14 spins with all-to-all anisotropic exchange: bounds from sums of squares

14 spins ½ in a fully symmetric state have antiferromagnetic couplings along x and ferromagnetic ones along y, in a field (0, 0, 40). On the 15 states of S = 7, with [S_x, S_y] = iS_z,
H = S_x² − 3 S_y² − 40 S_z.
Bound the lowest eigenvalue E.

Bounds are rounded outwards (lower ones down, upper ones up). Gaps and percentages come from the printed numbers, unless stated otherwise.

A coherent state along the unit vector n has ⟨S_x²⟩ = 45.5 n_x² + 3.5, so ⟨H⟩ = 45.5 n_x² − 136.5 n_y² − 280 n_z − 7. At n = (0, 0, 1), E ≤ −287.00. At the unrounded minimum the curvatures of ⟨H⟩/S are 1.000 and 53.00, so harmonic fluctuations would lower its −287.000 by (√53.00 − √1.000)²/4, to −296.860 (uncertified). With m the projection on the unrounded best n, the states m = 6 and 5 lie 27.0 and 56.0 above m = 7, and |⟨7|H|5⟩| ≈ 19.1. Mixing m ≥ 5 gives E ≤ −292.882, m ≥ 3 gives E ≤ −294.176 and m ≥ −1 gives E ≤ −294.374.

Berezin–Lieb. H is an integral over coherent-state projectors, which resolve the identity, of a function found by S_x → 8 n_x and S_x² → 8·8.5 n_x² − 4. So E is at least that function's minimum on the sphere. The function is 68 n_x² − 204 n_y² − 320 n_z + 8. Adding 204 (n² − 1) and completing squares, E ≥ 8 − 204 − 160²/204 ≥ −321.50.

Real squares. Adding 3 times the Casimir S_x² + S_y² + S_z² = 56 gives H + 168 = 4 S_x² + 3 S_z² − 40 S_z. Completing each square, E ≥ −168 − 20²/3 ≥ −301.34. Equality would need the sharp values S_x = 0 and S_z ≈ 6.67, against ΔS_x ΔS_y ≥ |⟨S_z⟩|/2 ≈ 3.335.

Complex squares are positive too, and bring in the commutators:
A = 4.16 S_x + 0.8 iS_y, A†A = 17.3056 S_x² + 0.64 S_y² − 3.328 S_z,
B = 3.16 S_z − 19.6, B†B = 9.9856 S_z² − 123.872 S_z + 384.16.
With 3.16 times the Casimir,
H + 176.96 = 4.16 S_x² + 0.16 S_y² + 3.16 S_z² − 40 S_z = A†A/4.16 + B†B/3.16 + r S_y² − 19.6²/3.16,
where r = 0.16 − 0.8²/4.16 ≈ 0.0062 > 0. So E ≥ −176.96 − 19.6²/3.16 ≥ −298.53.

Diagonalization gives E ≤ −294.37480, which is about 7.37 below the best coherent state's −287.000. Gaps are shares of that 7.37. The ground state's unrounded moments give ⟨A†A/4.16⟩ ≈ 1.2, ⟨B†B/3.16⟩ ≈ 2.9 and ⟨r S_y²⟩ ≈ 0.059. The harmonic estimate is too low by 34%. The best sums of squares of polynomials of degree d in the spin give these bounds, beside the (uncertified) moments of their dual solutions. Each row has its own certificate, which isn't printed, so d = 1 can beat the rounded squares above.
d | operators | E ≥ | gap | ⟨S_x²⟩ | ⟨S_y²⟩ | ⟨S_z²⟩ | ⟨S_z⟩ | time
1 | 4 | −298.42358 | 55% | 0.59 | 16.57 | 38.84 | 6.23 | 30 ms
2 | 9 | −294.37898 | 0.057% | 1.21 | 9.57 | 45.22 | 6.67 | 50 ms
3 | 16 | −294.37481 | 0.00014% | 1.21 | 9.55 | 45.24 | 6.67 | 0.2 s
exact | – | −294.37481 | – | 1.21 | 9.55 | 45.24 | 6.67 | –

For other spins, with the linear terms multiplied by S/7, the energy, that scale and each method's gap are below. The row S = 7 uses the figures above, and the others unrounded ones.
S | E ≤ | scale | Berezin–Lieb | real squares | d = 1 | d = 2
7/2 | −76.35 | 2.86 | 582% | 148% | 87% | 0.017%
7 | −294.37 | 7.37 | 368% | 95% | 55% | 0.057%
14 | −1151.91 | 17.8 | 262% | 64% | 39% | 0.11%
28 | −4550.07 | 40.0 | 212% | 48% | 33% | 0.20%